Free energy of a spin-1/2 Heisenberg cluster on an open chain of 7

Quantum spins a, b, c, d, e, f, g of size 1/2 have H = ΣJ S·S′ = a·b + c·d + e·f + 2 (b·c + d·e + f·g). With ħ and Boltzmann's constant 1, bound F = −T ln Z at T = 1.

Bounds are rounded outwards (lower ones down, upper ones up), and the gaps between them come from the printed numbers.

There are 2⁷ = 128 states. With X = S(S + 1) = 3/4, the means mₙ of Hⁿ over them are m₁ = 0, m₂ = ΣJ²XX′/3 = (3×(3/4)² + 3×4×(3/4)²)/3 = 45/16 and, with no triangles, m₃ = −ΣJ³XX′/6 = −(3×(3/4)² + 3×8×(3/4)²)/6 = −81/32. Exact integer traces give the next ones as 5289/256, −13455/256, 1079205/4096, −8212239/8192.

Adding angular momenta, a·b ≥ −3/4, 2 b·c ≥ −3/2, c·d ≥ −3/4, 2 d·e ≥ −3/2, e·f ≥ −3/4 and 2 f·g ≥ −3/2, so H ≥ −27/4. Parallel spins give the ceiling 9/4.

Z/128 is the mean over the spectrum of φ(x) = exp(−x), whose derivatives alternate in sign. A Gauss, Radau or Lobatto rule replaces the spectrum by a few weighted nodes with the same first K moments. It fixes none, one or both of those two ends as nodes, and the others are the roots of an orthogonal polynomial. By Hermite's remainder it overestimates Z if it has a node at −27/4, and otherwise underestimates it.
K = 2: Radau gives (5/86) φ(−27/4) + (81/86) φ(5/12) ≈ 49.65 + 0.62, so F ≥ −8.770.
   Radau gives (9/14) φ(−5/4) + (5/14) φ(9/4) ≈ 2.2438 + 0.0376, so F ≤ −5.676.
K = 3: Lobatto gives (19/1044) φ(−27/4) + 0.6799 φ(−9/11) + (163/540) φ(9/4) ≈ 15.543 + 1.541 + 0.032, so F ≥ −7.693.
   Gauss, from the roots of 80x² + 72x − 225, gives 0.3704 φ((−9 − 3√134)/20) + 0.6296 φ((−9 + 3√134)/20) ≈ 3.298 + 0.174, so F ≤ −6.096.
K = 4: Radau, from the roots of 7824x² + 1680x − 19771, gives 0.006866 φ(−27/4) + 0.44856 φ(−1.7006) + 0.5446 φ(1.486) ≈ 5.864 + 2.457 + 0.123, so F ≥ −6.986.
   Radau, from the roots of 912x² + 2608x − 331, gives 0.19012 φ(−2.9814) + 0.5899 φ(0.1217) + 0.2200 φ(9/4) ≈ 3.748 + 0.522 + 0.023, so F ≤ −6.309.
K = 5: Lobatto, from the roots of 566832x² + 1159992x − 582865, gives 0.002858 φ(−27/4) + 0.26266 φ(−2.4638) + 0.5381 φ(0.4174) + 0.1964 φ(9/4) ≈ 2.441 + 3.086 + 0.354 + 0.021, so F ≥ −6.628.
   Gauss, from the roots of x³ + 2.5636x² − 5.0386x − 4.6788, gives 0.098191 φ(−3.6018) + 0.4966 φ(−0.7333) + 0.4052 φ(1.772) ≈ 3.600 + 1.034 + 0.069, so F ≤ −6.400.
K = 6: Radau, from the roots of x³ + 1.7719x² − 5.2086x − 2.6784, gives 0.001163 φ(−27/4) + 0.14121 φ(−3.1541) + 0.4893 φ(−0.4608) + 0.3683 φ(1.843) ≈ 0.993 + 3.309 + 0.776 + 0.058, so F ≥ −6.489.
   Radau, from the roots of x³ + 4.3467x² + 0.060494x − 5.3259, gives 0.058920 φ(−3.9984) + 0.38280 φ(−1.3413) + 0.4034 φ(0.9931) + 0.1549 φ(9/4) ≈ 3.212 + 1.464 + 0.149 + 0.016, so F ≤ −6.429.

Twenty traces took <0.01 s. Gaps are relative to −T ln 128 − F, which is 1.59 at the last row's midpoint, and K = 11 is skipped.
K | F ≥ | F ≤ | gap
6 | −6.489 | −6.429 | 3.8%
7 | −6.455 | −6.439 | 1.0%
8 | −6.4453 | −6.4421 | 0.20%
9 | −6.44279 | −6.44241 | 0.024%
10 | −6.442510 | −6.442459 | 0.0032%
12 | −6.44246722 | −6.44246658 | 4.0×10⁻⁵%
For the lower bound at K = 6, the floor −4.74 from a certified diagonalization gives −6.448.

Lieb's coherent-state bounds put Z/128 between those of classical spins of lengths S and S + 1. On this tree they are products of sinh(u)/u over bonds, where u is |J|/T times the two lengths. The shorter spins have u = 1/4 (×3), 1/2 (×3) and the longer ones 9/4 (×3), 9/2 (×3), so −13.97 ≤ F ≤ −5.00.

The susceptibility has χT = tr M²e^(−H/T)/Z, with M = ΣSᶻ. The same rules bound that trace, on the spectrum weighted by M², and it is divided by the opposite bound on Z. The mean of M² over all states is ΣX/3 = 7/4, that of M²H is (2/9)ΣJXX′ = 9/8, and higher powers of H give 295/64, 243/64, 23559/1024, 3039/2048. With K = 12:
T | F ≥ | F ≤ | χT ≥ | χT ≤
4 | −19.784 | −19.783 | 1.462 | 1.463
2 | −10.488 | −10.487 | 1.181 | 1.182
1 | −6.443 | −6.442 | 0.730 | 0.731
1/2 | −5.174 | −5.173 | 0.342 | 0.344
1/4 | −4.97 | −4.90 | 0.19 | 0.50